Inner projections for two charged anyons with statistics parameter 3/4 in a trap

Two anyons in a plane gain the phase exp(iπα), α = 3/4, on exchange, and their wavefunction vanishes at contact. They have H = ½(p₁² + p₂² + r₁² + r₂²) + V in oscillator units, with V = 2/r at distance r. E is the second level with relative angular momentum α and an unexcited centre of mass.

Bounds are rounded outwards (lower ones down, upper ones up). Gaps come from the printed numbers.

Write the state as f(r) times the free r^(3/4) exp(−r²/4). On f, H = 11/4 + K + V, and means ⟨…⟩ have the weight r^(5/2) exp(−r²/2). Here Krᵏ = k rᵏ − k(k + 3/2) rᵏ⁻², so Kr = −(5/2)/r + r and Kr² = −7 + 2r². Its levels are 0, 2, 4, 6, … ⟨Krᵏ⟩ = 0 and ⟨r⟩ = μ = √2 Γ(9/4)/Γ(7/4) ≈ 1.743416 give ⟨r⁻¹⟩ = (2/5)μ, ⟨r²⟩ = 7/2, ⟨r³⟩ = (9/2)μ, ⟨r⁴⟩ = 77/4 and ⟨r⁵⟩ = (117/4)μ.

Schwarz's inequality gives V ≥ |g⟩⟨g|/⟨g²/V⟩ for any g. Choosing g = (K − ε)f makes this weaker repulsion solvable: it lifts as many of K's levels above ε as the quadratic form G = ⟨fg⟩ + ⟨g²/V⟩ has negative directions. Try f = 1 − (2/7)r², with Kf = 2 − (4/7)r² and 1/V = r/2:
⟨f²⟩ = ⟨1 − (4/7)r² + (4/49)r⁴⟩ = 1 − 2 + 11/7 = 4/7
⟨rf²⟩ = ⟨r − (4/7)r³ + (4/49)r⁵⟩ = μ − (18/7)μ + (117/49)μ = (40/49)μ.
So G ≈ 0.71160(ε − 2)² − 0.57143(ε − 2), negative from 2.000 to 2.803. Hence E − 11/4 ≥ 2.803.

At ε = 3.065, one of two levels must be lifted:
f = 1 + 1.54r − 0.955r²
g = −3.85/r + 3.62 − 3.1801r + 1.017075r²
⟨fg⟩ ≈ ⟨−3.85/r − 2.309 + 6.07145r − 7.337379r² + 4.603291r³ − 0.97130663r⁴⟩ ≈ −2.67275
⟨g²/V⟩ ≈ ⟨7.41125/r − 13.937 + 18.795585r − 15.427701r² + 8.7383295r³ − 3.2344002r⁴ + 0.51722078r⁵⟩ ≈ 2.67180.
G ≈ −0.00095 < 0, so E − 11/4 ≥ 3.065. Bazley's projection on 2, 3, 4, 8 and 16 of K's eigenfunctions gives 2.959, 3.051, 3.075, 3.100 and 3.1079.

Building f from the first n of 1, r, r², …, with Rayleigh–Ritz in the same, encloses E − 11/4. Gaps are relative to V's shift of this level, about 1.11.
n | lower | upper | gap | time
3 | 3.065 | 3.139 | 6.7% | 10 ms
4 | 3.112760 | 3.112795 | 0.0032% | 10 ms
6 | 3.1127890177 | 3.1127890261 | 7.6×10⁻⁷% | 20 ms
So 5.8627890177 ≤ E ≤ 5.8627890261.